Testing whether energies add for a hindered plane rotor

(a) A plane rotor has H = −d²/dθ² + V with V = −2 cos θ + (1/4) cos 3θ, on 2π-periodic functions and in units of its rotational constant. E₀ is its lowest energy. The ground state has no node, so work among states even in θ. With c = cos θ ∈ [−1, 1], V = c³ − 11c/4. Let e₁ and e₂ be the corresponding energies with V replaced by V₁ = −11c/4 and by V₂ = c³. Prove or refute the claim E₀ ≥ e₁ + e₂.
(b) As in (a), with V = −2 cos θ + cos 3θ (which becomes 4c³ − 5c), V₁ = 4c³ and V₂ = −5c.
(c) As in (a), with V = −2 cos θ + 4 cos 3θ (which becomes 16c³ − 14c), V₁ = 16c³ and V₂ = −14c.

Bounds are rounded outwards (lower ones down, upper ones up). Percentages and bounds on e₁ + e₂ come from the rounded numbers as printed.

(a) Adding the two Hamiltonians counts the kinetic energy twice, so the claim is not automatic. For real W(θ), integrating ‖ψ′ + Wψ‖² by parts gives H = A†A + U, with A = d/dθ + W and U = V + W′ − W². As A†A ≥ 0, H ≥ inf U, and a number lies under U if the difference can be written with no negative term.

For V₁. Take ψ = 1 + c, so that ψ′ = −sin θ. Averaging over the normalized measure, ⟨cⁿ⁺²⟩/⟨cⁿ⟩ = (n + 1)/(n + 2) and odd moments vanish, so ⟨c²⟩ = 1/2. Then
  norm = ⟨c² + 2c + 1⟩ = 1/2 + 1 = 3/2
  kinetic = ⟨−c² + 1⟩ = −1/2 + 1 = 1/2
  potential = ⟨−11c³/4 − 11c²/2 − 11c/4⟩ = −11/4
and e₁ ≤ (1/2 − 11/4)/(3/2) = −3/2 = −1.5.

For V₂. Take ψ = 1 − c/2, so that ψ′ = (1/2) sin θ. Averaging over the normalized measure, ⟨cⁿ⁺²⟩/⟨cⁿ⟩ = (n + 1)/(n + 2) and odd moments vanish, so ⟨c²⟩ = 1/2 and ⟨c⁴⟩ = 3/8. Then
  norm = ⟨c²/4 − c + 1⟩ = 1/8 + 1 = 9/8
  kinetic = ⟨−c²/4 + 1/4⟩ = −1/8 + 1/4 = 1/8
  potential = ⟨c⁵/4 − c⁴ + c³⟩ = −3/8
and e₂ ≤ (1/8 − 3/8)/(9/8) = −2/9 < −0.22.

For V. With W = a sin θ, U = c³ + a²c² + (a − 11/4)c − a², and inf U is largest near a = 0.672. For W = (1/2) sin θ,
  W′ = c/2 and W² = 1/4 − c²/4
  U = c³ + c²/4 − 9c/4 − 1/4
  U + 7/5 = c³ + c²/4 − 9c/4 + 23/20 = (c − 3/4)²(c + 179/128) + (45/128)(c − 61/60)² ≥ 0
so E₀ ≥ −7/5 = −1.4.

So e₁ + e₂ ≤ −1.72 < −1.40 ≤ E₀, and the claim is true here. Numerically (uncertified) e₁ ≈ −1.645, e₂ ≈ −0.242 and E₀ ≈ −1.053, so the sum is off by 119% of the zero-point energy (0.702).

(b) For V₁. Take ψ = 1 − c, so that ψ′ = sin θ. Averaging over the normalized measure, ⟨cⁿ⁺²⟩/⟨cⁿ⟩ = (n + 1)/(n + 2) and odd moments vanish, so ⟨c²⟩ = 1/2 and ⟨c⁴⟩ = 3/8. Then
  norm = ⟨c² − 2c + 1⟩ = 1/2 + 1 = 3/2
  kinetic = ⟨−c² + 1⟩ = −1/2 + 1 = 1/2
  potential = ⟨4c⁵ − 8c⁴ + 4c³⟩ = −3
and e₁ ≤ (1/2 − 3)/(3/2) = −5/3 < −1.66.

For V₂. Take ψ = 1 + c, so that ψ′ = −sin θ. Averaging over the normalized measure, ⟨cⁿ⁺²⟩/⟨cⁿ⟩ = (n + 1)/(n + 2) and odd moments vanish, so ⟨c²⟩ = 1/2. Then
  norm = ⟨c² + 2c + 1⟩ = 1/2 + 1 = 3/2
  kinetic = ⟨−c² + 1⟩ = −1/2 + 1 = 1/2
  potential = ⟨−5c³ − 10c² − 5c⟩ = −5
and e₂ ≤ (1/2 − 5)/(3/2) = −3.

For V. With W = ac² sin θ, U = a²c⁶ − a²c⁴ + (3a + 4)c³ − (2a + 5)c, and inf U is largest near a = −0.608. For W = −c² sin θ,
  W′ = 2c − 3c³ and W² = c⁴ − c⁶
  U = c⁶ − c⁴ + c³ − 3c
  U + 5/2 = c⁶ − c⁴ + c³ − 3c + 5/2 = (c − 3/4)²[c²(c + 3/4)² + (c + 1)(c/8 + 17/16) + 85/256] + (7027/4096 − 807c/512) ≥ 0
so E₀ ≥ −5/2 = −2.5.

So e₁ + e₂ ≤ −4.66 < −2.50 ≤ E₀, and the claim is true here. Numerically (uncertified) e₁ ≈ −2.041, e₂ ≈ −3.484 and E₀ ≈ −1.051, so the sum is off by 407% of the zero-point energy (1.10).

(c) For V₁. Take ψ = 1 − 4c/3, so that ψ′ = (4/3) sin θ. Averaging over the normalized measure, ⟨cⁿ⁺²⟩/⟨cⁿ⟩ = (n + 1)/(n + 2) and odd moments vanish, so ⟨c²⟩ = 1/2 and ⟨c⁴⟩ = 3/8. Then
  norm = ⟨16c²/9 − 8c/3 + 1⟩ = 8/9 + 1 = 17/9
  kinetic = ⟨−16c²/9 + 16/9⟩ = −8/9 + 16/9 = 8/9
  potential = ⟨256c⁵/9 − 128c⁴/3 + 16c³⟩ = −16
and e₁ ≤ (8/9 − 16)/(17/9) = −8.

For V₂. Take ψ = 1 + c, so that ψ′ = −sin θ. Averaging over the normalized measure, ⟨cⁿ⁺²⟩/⟨cⁿ⟩ = (n + 1)/(n + 2) and odd moments vanish, so ⟨c²⟩ = 1/2. Then
  norm = ⟨c² + 2c + 1⟩ = 1/2 + 1 = 3/2
  kinetic = ⟨−c² + 1⟩ = −1/2 + 1 = 1/2
  potential = ⟨−14c³ − 28c² − 14c⟩ = −14
and e₂ ≤ (1/2 − 14)/(3/2) = −9.

For V. With W = ac² sin θ, U = a²c⁶ − a²c⁴ + (3a + 16)c³ − (2a + 14)c, and inf U is largest near a = −2.31. For W = −2c² sin θ,
  W′ = 4c − 6c³ and W² = 4c⁴ − 4c⁶
  U = 4c⁶ − 4c⁴ + 10c³ − 10c
  U + 5 = 4c⁶ − 4c⁴ + 10c³ − 10c + 5 = (c − 2/3)²[4c²(c + 2/3)² + (c + 1)(266/27 − 4c/9) + 89/81] + (c + 17/81)² + 584/6561 ≥ 0
so E₀ ≥ −5.

So e₁ + e₂ ≤ −17.00 < −5.00 ≤ E₀, and the claim is true here. Numerically (uncertified) e₁ ≈ −11.569, e₂ ≈ −11.418 and E₀ ≈ −1.731, so the sum is off by 642% of the zero-point energy (3.31).